Two-dimensional BeB⁸⁺ at a bond length of 0.3: a moment bootstrap for the energy, and which identities to add

An electron moves in the xz plane around two fixed nuclei on the z axis: A, of charge 5, at z = −0.15, and B, of charge 4, at z = 0.15. The boron nucleus is A, not B. The electron's distances are a from A and b from B. E is the ground-state energy. In atomic units, without the constant Coulomb energy between A and B,
  H = −∇²/2 + V, with V = −5/a − 4/b.
A large variational calculation gives E ≈ −65.9033 (computed), and the continuum starts at 0. The task is to prove a lower bound without a basis set.

The configurations are |a − b| ≤ 0.3 ≤ a + b. Let c = (a² + b² − 0.09)/(2ab), the cosine of the angle between the directions to A and B. The lowest state is unique and has no nodes, so it is a function of a and b. With Δ = ∇²,
  |∇a|² = 1, |∇b|² = 1, ∇a·∇b = c, Δa = 1/a, Δb = 1/b.

Let ψ be the lowest state, ⟨X⟩ the mean of X with weight |ψ|², and g = ∇ ln ψ. For any function f, ⟨f(H − E)⟩ = 0, which after integrating by parts reads
  ⟨f|g|²/2 + f(V − E) − Δf/4⟩ = 0.
For any vector field Y, integrating by parts gives
  ⟨Y·g + div Y/2⟩ = 0,
where div(h∇v) = ∇h·∇v + hΔv. Here Y and ∇f must stay bounded near the charges, have no jumps, and grow at most like a power, so that no boundary term is left. The bootstrap keeps a few of these identities, forgets that they come from a wave function, and allows any probability distribution of the configuration and of g that satisfies them. The bound is the lowest energy of any allowed distribution. An identity that this distribution already satisfies can't improve it alone. One that it violates may not either, if other distributions tie with it. To prove a bound, add the identities with multipliers, so that f and Y become sums. Completing the square in g gives
  ⟨f(V − E) − Δf/4 + div Y/2 − |Y|²/(2f)⟩ ≤ 0, provided that f ≥ 0.
So if the function in these brackets is nowhere negative with E₀ in place of E, then (E − E₀)⟨f⟩ ≥ 0, and E ≥ E₀. “Proved” means that this was verified rigorously for all configurations by Bernstein subdivision. Proved bounds are rounded down, and the gaps and their percentages come from the bounds and E as printed. Limits are for ε → 0⁺, and a vanishing probability can still add to a mean that is large there. The distributions are rounded, so they meet even the kept identities only to within about 3% of their terms.

Each round scans a list of 28 simple identities for single additions, taking each f with its matching Y. It also looks for groups, by adding all the identities up to some degree and, if they gain, dropping the least useful in turn. It sets aside additions that gain too little, are numerically doubtful, or would bring more than 6 new identities or 17 in all. Of the rest it keeps the one with the largest estimate of ln(old gap/new gap)/(n + 1), even if another has a better bound. Here n is the number of identities added, and the gap is to the computed E. Any other additions shown are picked afterwards, and only if their bounds are worse and don't nearly tie. The tests on the distributions also come afterwards, and play no part in the choice.

Start with (1), (2) and (3):
  (1) f = 1: ⟨|g|²⟩/2 − 5⟨1/a⟩ − 4⟨1/b⟩ − E = 0.
  (2) Y = ∇a: ⟨∇a·g⟩ + ⟨1/a⟩/2 = 0.
  (3) Y = ∇b: ⟨∇b·g⟩ + ⟨1/b⟩/2 = 0.
With f = 1 and Y = 10∇a + 8∇b, E ≥ −162 is proved, which leaves a gap of 96 to the computed E.
The allowed distribution with the lowest energy is about this one (computed), which no wave function has:
  probability 1 at a = 0.1, b = 0.4 (on the axis, on the side of A), with g = −10∇a − 8∇b
  probability 34ε at a = 0.3 + ε, b = ε (at B), with g = −10∇a − 8∇b
  probability 26ε at a = ε, b = 0.3 + ε (at A), with g = −10∇a − 8∇b

Round 1. Some of the candidate identities, tested on this distribution with E = −162:
  (4) f = a²: ⟨a²|g|²⟩/2 − 1 − 4⟨a²/b⟩ − 5⟨a⟩ − E⟨a²⟩ = 0.
    Here the left side is 1.6 − 1.0 − 12.3 − 0.5 + 1.6 ≈ −10.6.
  (5) Y = a²∇b: ⟨a²∇b·g⟩ + ⟨a²/b⟩/2 + ⟨ac⟩ = 0.
    Here the left side is −0.18 + 1.54 + 0.10 ≈ 1.46.
  (6) Y = a²∇a: ⟨a²∇a·g⟩ + 3⟨a⟩/2 = 0.
    Here the left side is −0.180 + 0.150 ≈ −0.030.
  (7) f = a: ⟨a|g|²⟩/2 − ⟨1/a⟩/4 − 5 − 4⟨a/b⟩ − E⟨a⟩ = 0.
    Here the left side is 16.2 − 9.0 − 5.0 − 41.8 + 16.2 ≈ −23.4.
  (8) Y = a∇a: ⟨a∇a·g⟩ + 1 = 0.
    Here the left side is −1.80 + 1.00 ≈ −0.80.
  (9) Y = a∇b: ⟨a∇b·g⟩ + ⟨a/b⟩/2 + ⟨c⟩/2 = 0.
    Here the left side is −1.80 + 5.23 + 0.50 ≈ 3.93.
  (10) f = b²: ⟨b²|g|²⟩/2 − 1 − 5⟨b²/a⟩ − 4⟨b⟩ − E⟨b²⟩ = 0.
    Here the left side is 25.9 − 1.0 − 19.7 − 1.6 + 25.9 ≈ 29.5.
  (11) Y = b²∇a: ⟨b²∇a·g⟩ + ⟨b²/a⟩/2 + ⟨bc⟩ = 0.
    Here the left side is −2.88 + 1.97 + 0.40 ≈ −0.51.
  (12) Y = b²∇b: ⟨b²∇b·g⟩ + 3⟨b⟩/2 = 0.
    Here the left side is −2.88 + 0.60 ≈ −2.28.
Adding identities to those kept so far would give (computed):
  (7), (8) and (9): E ≥ −78
  (10), (11) and (12): E ≥ −81
  (4), (5) and (6): E ≥ −72
Keep (4), (5) and (6). Leaving one of them out would give, for example (computed):
  (4) and (5) alone: E ≥ −79
  (4) and (6) alone: no gain (meaning under about 1% of what is left to gain)
With f = 1 + 5.9a² and Y = (10.3 − 63a²)∇a + (0.6 + 133a²)∇b, E ≥ −72.2 is proved, which leaves a gap of 6.3.
The allowed distribution with the lowest energy is about this one (computed), which no wave function has:
  probability 0.55 at a = 0.045, b = 0.345 (on the axis, on the side of A), with g = −10.1∇a − 0.86∇b
  probability 0.31 at a = 0.07, b = 0.23 (between A and B, on the side of A), with g = −9.71∇a − 1.2∇b
  probability 0.1 at a = 0.281, b = 0.019 (between A and B, on the side of B), with g = −3.63∇a − 7.57∇b
  probability 0.04 at a = 0.64, b = 0.61 (on the side of B), with g = 4.5∇a − 16.1∇b

Round 2. Some of the candidate identities, tested on this distribution with E = −72.2:
  (13) Y = b∇a: ⟨b∇a·g⟩ + ⟨b/a⟩/2 + ⟨c⟩/2 = 0.
    Here the left side is −2.92 + 2.64 + 0.09 ≈ −0.19.
  (14) f = b: ⟨b|g|²⟩/2 − ⟨1/b⟩/4 − 4 − 5⟨b/a⟩ − E⟨b⟩ = 0.
    Here the left side is 15.8 − 2.1 − 4.0 − 26.4 + 20.7 ≈ 4.0.
  (7) as above.
    Here the left side is 4.42 − 4.27 − 5.00 − 6.75 + 7.23 ≈ −4.37.
  (15) Y = b∇b: ⟨b∇b·g⟩ + 1 = 0.
    Here the left side is −1.78 + 1.00 ≈ −0.78.
  (9) as above.
    Here the left side is −0.507 + 0.844 + 0.088 ≈ 0.425.
Adding identities to those kept so far would give (computed):
  (13): E ≥ −71.7
  (7), (13) and (14): E ≥ −68.1
  (15): E ≥ −70.5
  (9): E ≥ −70.3
Keep (7), (13) and (14). Leaving one of them out would give, for example (computed):
  (7) and (14) alone: E ≥ −68.9
  (13) and (14) alone: E ≥ −70.7
With f = 1 − a + 2.28b + 10.3a² and Y = (9.15 + 24b − 23a²)∇a + (2.14 + 139a²)∇b, E ≥ −68.2 is proved, which leaves a gap of 2.3.
The allowed distribution with the lowest energy is about this one (computed), which no wave function has:
  probability 0.395 at a = 0.09, b = 0.21 (between A and B, on the side of A), with g = −9.51∇a − 2.2∇b
  probability 0.21 at a = 0.154, b = 0.454 (on the axis, on the side of A), with g = −9.18∇a − 2.6∇b
  probability 0.21 at a = 0.019, b = 0.319 (on the axis, on the side of A), with g = −9.81∇a − 1.3∇b
  probability 0.13 at a = 0.332, b = 0.079 (on the side of B), with g = −4.29∇a − 8.8∇b
  probability 0.055 at a = 0.2775, b = 0.0225 (between A and B, on the side of B), with g = −5.05∇a − 8.2∇b

Round 3. Some of the candidate identities, tested on this distribution with E = −68.2:
  (8) as above.
    Here the left side is −1.01 + 1.00 ≈ −0.01.
  (9) as above.
    Here the left side is −0.687 + 0.739 + 0.018 ≈ 0.070.
  (16) f = ab: ⟨ab|g|²⟩/2 − ⟨a/b⟩/4 − ⟨b/a⟩/4 − 4⟨a⟩ − 5⟨b⟩ − ⟨c⟩/2 − E⟨ab⟩ = 0.
    Here the left side is 1.53 − 0.37 − 1.28 − 0.52 − 1.28 − 0.02 + 1.85 ≈ −0.09.
  (17) Y = ab∇b: ⟨ab∇b·g⟩ + ⟨a⟩ + ⟨bc⟩/2 = 0.
    Here the left side is −0.171 + 0.130 + 0.042 ≈ 0.001.
  (10) as above.
    Here the left side is 4.84 − 1.00 − 8.01 − 1.03 + 5.65 ≈ 0.45.
  (11) as above.
    Here the left side is −0.882 + 0.801 + 0.083 ≈ 0.002.
  (12) as above.
    Here the left side is −0.629 + 0.385 ≈ −0.244.
Adding identities to those kept so far would give (computed):
  (8), (9), (16) and (17): E ≥ −67.22
  (8): E ≥ −68.00
  (10), (11) and (12): E ≥ −67.92
  (17): no gain
  (9): E ≥ −68.00
Keep (8), (9), (16) and (17). Leaving one of them out would give, for example (computed):
  (8), (9) and (16) alone: E ≥ −67.84
  (8), (9) and (17) alone: E ≥ −67.82
With f = 1 − 0.8a + 1.58b + 4.83a² − 4.4ab and Y = (8.91 − 20a + 16b + 14a²)∇a + (1.695 + 17a + 35.5a² − 50ab)∇b, E ≥ −67.27 is proved, which leaves a gap of 1.4.
The allowed distribution with the lowest energy is about this one (computed), which no wave function has:
  probability 0.341 at a = 0.07, b = 0.23 (between A and B, on the side of A), with g = −8.93∇a − 1.8∇b
  probability 0.2 at a = 0.021, b = 0.321 (on the axis, on the side of A), with g = −9.32∇a − 1.2∇b
  probability 0.15 at a = 0.203, b = 0.423 (on the side of A), with g = −9.19∇a − 1.7∇b
  probability 0.14 at a = 0.13, b = 0.35 (on the side of A), with g = −9.13∇a − 1.7∇b
  probability 0.12 at a = 0.331, b = 0.074 (on the side of B), with g = −3.93∇a − 7.84∇b
  probability 0.049 at a = 0.2765, b = 0.0235 (between A and B, on the side of B), with g = −4.17∇a − 7.6∇b

Round 4. Some of the candidate identities, tested on this distribution with E = −67.27:
  (12) as above.
    Here the left side is −0.441 + 0.398 ≈ −0.043.
  (15) as above.
    Here the left side is −1.08 + 1.00 ≈ −0.08.
  (18) f = a³: ⟨a³|g|²⟩/2 − 9⟨a⟩/4 − 4⟨a³/b⟩ − 5⟨a²⟩ − E⟨a³⟩ = 0.
    Here the left side is 0.331 − 0.292 − 0.429 − 0.136 + 0.476 ≈ −0.050.
  (19) Y = a³∇a: ⟨a³∇a·g⟩ + 2⟨a²⟩ = 0.
    Here the left side is −0.0481 + 0.0544 ≈ 0.0063.
  (20) Y = a³∇b: ⟨a³∇b·g⟩ + ⟨a³/b⟩/2 + 3⟨a²c⟩/2 = 0.
    Here the left side is −0.0585 + 0.0536 + 0.0110 ≈ 0.0061.
Adding identities to those kept so far would give (computed):
  (12): no gain
  (15): E ≥ −67.20
  (18), (19) and (20): E ≥ −66.90
Keep (18), (19) and (20). Leaving one of them out would give, for example (computed):
  (18) and (19) alone: E ≥ −66.99
  (18) and (20) alone: E ≥ −67.06
With f = 1 + 0.8a + 1.09b − 9.59a² − 3ab + 37a³ and Y = (10.533 − 16a + 9b − 54a² + 200a³)∇a + (1.06 + 17.5a − 4a² − 30ab + 200a³)∇b, E ≥ −66.93 is proved, which leaves a gap of 1.0.
One more round was tried, but did not end in a better proved bound.

With 16 identities, the gap is 1.1% of the first one, and 1.6% of the binding energy.